Three electrons in a tilted box, in one dimension

Three electrons (ħ = m = 1) move in the continuum between hard walls at x = ±8, in the potential v(x) = 0.2x. They have the softened Coulomb repulsion w(r) = 0.5/√(r² + 0.25). E is the lowest doublet, and E′ the lowest quartet.

Bounds, including those on w, one-electron levels and Onsager's cost, are rounded outwards (lower ones down, upper ones up). Gaps come from the printed numbers.

The lowest one-electron levels are:
orbital | free wavenumber | energy to first order in v | certified at least
1 | (1/16)π | 0.019 + 0 | −0.966
2 | (1/8)π | 0.077 + 0 | −0.491
3 | (3/16)π | 0.173 + 0 | −0.102
4 | (1/4)π | 0.308 + 0 | 0.242
Dropping w gives E ≥ −2 × 0.966 − 0.491 = −2.423, and w ≥ w(16) ≥ 0.031 for each of three pairs raises that to −2.330.

Onsager: w is positive definite, so the three electrons with countercharges 0.7, 0.9 and 0.7 at −6.75, −5.5 and −2.75 have energy ≥ 0, self-terms included. In place of their repulsion, v gains 0.7w(|x + 6.75|) + 0.9w(|x + 5.5|) + 0.7w(|x + 2.75|), at a cost of ½(3 + 0.7² + 0.9² + 0.7²)w(0) + 0.63w(1.25) + 0.63w(2.75) + 0.49w(4) ≤ 2.803. The new levels give E ≥ 2 × 0.047 + 0.286 − 2.803 = −2.423, no real gain.

A preliminary trial state gives E ≤ −1.42. Bazley's inequality w ≥ P[P(w + c)⁻¹P]⁻¹P − c holds for any projection P and shift c > 0. If P keeps the orbital products with energy under the cutoff −1.42 + 3c, all others stay at or above −1.42, and a finite matrix gives the bound. Projected singly, the pairs in the orbitals (1,1,2), even or odd under exchange, would trade means for harmonic means:
pair | number | ⟨w⟩ | 1/⟨1/(w + 0.05)⟩ − 0.05
(1,1) even | 1 | 0.541 | 0.422
(1,2) odd | 1.5 | 0.337 − 0.105 ≈ 0.232 | 0.198
(1,2) even | 0.5 | 0.337 + 0.105 ≈ 0.442 | 0.297
First order is about −2.423 + 0.541 + 1.5 × 0.232 + 0.5 × 0.442 ≈ −1.313. The cutoff −1.27 keeps seven doublets and gives −1.506. The best trial state's main configurations in the first eight orbitals have these uncertified weights.
orbitals | energy | in that matrix's lowest state | in the best trial state
(1,1,2) | −2 × 0.966 − 0.491 = −2.423 | 0.8400 | 0.7735
(1,1,3) | −2 × 0.966 − 0.102 = −2.034 | 0.1573 | 0.1994
(2,2,3) | −2 × 0.491 − 0.102 = −1.084 | left out | 0.0070
(1,2,4) | −0.966 − 0.491 + 0.242 = −1.215 | left out | 0.0041
(1,1,4) | −2 × 0.966 + 0.242 = −1.690 | 0.0007 | 0.0030
(2,3,3) | −0.491 − 2 × 0.102 = −0.695 | left out | 0.0023
(1,2,3) | −0.966 − 0.491 − 0.102 = −1.559 | 0.0008 | 0.0021
all others | – | 0.0012 | 0.0086

Rayleigh–Ritz gives upper bounds, and gaps are relative to w's effect, 0.994.
c | cutoff | states | lower | upper | gap | time
0.05 | −1.27 | 7 | −1.51 | −1.39 | 12% | 20 ms
0.3 | −0.52 | 22 | −1.460 | −1.417 | 4.3% | 30 ms
0.7 | 0.68 | 75 | −1.440 | −1.425 | 1.5% | 40 ms
1.5 | 3.08 | 328 | −1.4319 | −1.4282 | 0.37% | 90 ms
3 | 7.58 | 1235 | −1.42972 | −1.42899 | 0.073% | 0.87 s
At the fixed cutoff 3.08, c = 0.075 gives −1.4408, c = 0.75 gives −1.4340, c = 1.5 gives −1.4319 and c = 1.65 gives only the omitted states' 3.08 − 3 × 1.65 = −1.87. Altogether −1.42972 ≤ E ≤ −1.42899.

The same method encloses the other state.
state | bound without w | main orbitals and weight | lower | upper | minus E
lowest quartet | −1.559 | (1,2,3), 90% | −0.966434 | −0.966397 | [0.462556, 0.463323]

Other repulsions give:
w | E | E′ − E
0.05/√(r² + 0.25) | [−2.31121, −2.31115] | [0.81681, 0.81689]
0.125/√(r² + 0.25) | [−2.15108, −2.15078] | [0.74908, 0.74942]
0.25/√(r² + 0.25) | [−1.89628, −1.89542] | [0.64385, 0.64479]
0.75/√(r² + 0.25) | [−1.0206, −1.0182] | [0.31793, 0.32057]